Blume–Emery–Griffiths model on the stretched diamond lattice, with J₁, K₁, h and D

The infinite stretched diamond lattice has sites (0,0,0), (1,1,1), repeated with periods (2,2,0), (2,−2,0) and (2,0,2), with metric R² = x² + y² + 3z². Each site has a spin S = 0 or ±1, and H = Σ J SᵢSⱼ + Σ K Sᵢ²Sⱼ² + Σ D Sᵢ² − Σ h Sᵢ, counting each pair once, with couplings labelled by symmetry class.

class | R² | example | pairs per site
1 | 5 | (0,0,0) to (1,1,1) | 2

Bound the ground-state energy per site, E₀, for (J₁, K₁, h, D) = (5, 5, 3, 9), (4, 3, 5, 1) and (4, 1, 1, −1).

With spatial averages M = ⟨S⟩, Q = ⟨S²⟩, C = ⟨SᵢSⱼ⟩ and X = ⟨Sᵢ²Sⱼ²⟩, the energy per site is E = 2J₁C₁ + 2K₁X₁ − hM + DQ. An inequality that holds in every state of a small cluster can be averaged over all the cluster's symmetry images. That makes it a linear constraint on these moments in any configuration, periodic or not. Below, a, b, c, … are the values on a cluster's sites, in order, and brackets give the classes of their pairs. Each step adds a constraint that the last optimum violates, and minimizes E again. The steps were picked from a wider search, with the final certificate known.

For (5, 5, 3, 9), E = −3M + 9Q + 10C₁ + 10X₁. Term by term, E ≥ −13 at the moments (M, Q, C₁, X₁) = (1, 0, −1, 0).
On the site a (0,0,0), the integer N = a has ⟨N⟩ = M and ⟨N²⟩ = Q, so N(N−1) ≥ 0 gives L₁ = −M + Q ≥ 0. It was −1 at the last optimum; now linear programming gives E ≥ −10 at (0, 0, −1, 0).
On (0,0,0), (1,1,1) [in class 1], (a+b)(a+b−1) ≥ 0 gives L₂ = −M + Q + C₁ ≥ 0. It was −1; now E ≥ −7 at (−1, 0, −1, 0).
On the sites of L₂, (a+b)(a+b+1) ≥ 0 gives L₃ = M + Q + C₁ ≥ 0. It was −2; now E ≥ −1 at (0, 1, −1, 0).
On the sites of L₂, ab + a²b² ≥ 0 in all 3² states, so L₄ = C₁ + X₁ ≥ 0. It was −1; now E ≥ 0 at (0, 0, 0, 0).
The certificate is E = 6L₂ + 3L₃ + L₄ + 9X₁, in which no term is negative. From above, a search of periodic cells suggests S = 0 everywhere. Per cell SᵢSⱼ sums to 0 over 4 pairs, which matches the optimum, so E₀ = 0.
Relative to the ordering energy (a uniformly random configuration’s energy minus this one’s), 94/9, the gap went 124%, 96%, 67%, 9.6%, 0, and dropping one constraint reopens it to 9.6% (L₄). Dropping just L₂ or L₃ costs nothing. For general couplings the multipliers are (h + D)/2 on L₂, (D − h)/2 on L₃, 2J₁ − D on L₄ and 2K₁ + D − 2J₁ on X₁. Varying h alone, the proof holds for −9 ≤ h ≤ 9. Above 9 the structure is beaten by S = +1 where x ≡ 0 mod 2; otherwise S = 0 (2-site cell), with moments (1/2, 1/2, 0, 0).

For (4, 3, 5, 1), E = −5M + Q + 8C₁ + 6X₁. With L₁ to L₄, E ≥ −4 at (1, 1, 0, 0).
On the sites of L₂, −a² − b² + a²b² ≥ −1 in all 3² states, so L₅ = 1 − 2Q + X₁ ≥ 0. It was −1; now E ≥ −2 at (1/2, 1/2, 0, 0).
The certificate is E + 2 = 5L₂ + 3L₄ + 2L₅ + X₁. Take S = +1 where x ≡ 0 mod 2; otherwise S = 0 (2-site cell). Per cell SᵢSⱼ sums to 0 over 4 pairs, which matches the optimum, so E₀ = −2.
Relative to the ordering energy, 10/3 + 2 = 16/3, the gap went 38%, 0, and dropping one constraint reopens it to 75% (L₂), 28% (L₄) or 38% (L₅). For general couplings the multipliers are h on L₂, 2J₁ − h on L₄, (h − D)/2 on L₅ and (4K₁ + h + D − 4J₁)/2 on X₁. Varying K₁ alone, the proof holds for K₁ ≥ 5/2. Below 5/2 the structure is beaten by S = −1 where x ≡ 1 mod 2; otherwise S = +1 (2-site cell), with moments (0, 1, −1, 1).

For (4, 1, 1, −1), E = −M − Q + 8C₁ + 2X₁. With L₁ to L₅, E ≥ −7 at (0, 1, −1, 1).
The certificate is E + 7 = L₂ + 2L₄ + 2(1 − Q) + 5(1 + C₁). Take S = −1 where x ≡ 1 mod 2; otherwise S = +1 (2-site cell). Per cell SᵢSⱼ sums to −4 over 4 pairs, which matches the optimum, so E₀ = −7.
Relative to the ordering energy, 2/9 + 7 = 65/9, dropping one constraint reopens the gap to 14% (L₂). Dropping just L₄ costs nothing. As X₁ = 1 + L₄ − (1 + C₁), and X₁ ≤ 1 always, any configuration within ε of E₀ has 1 − (1/5)ε ≤ X₁ ≤ 1.

The searches whose results were kept took 0.3 s.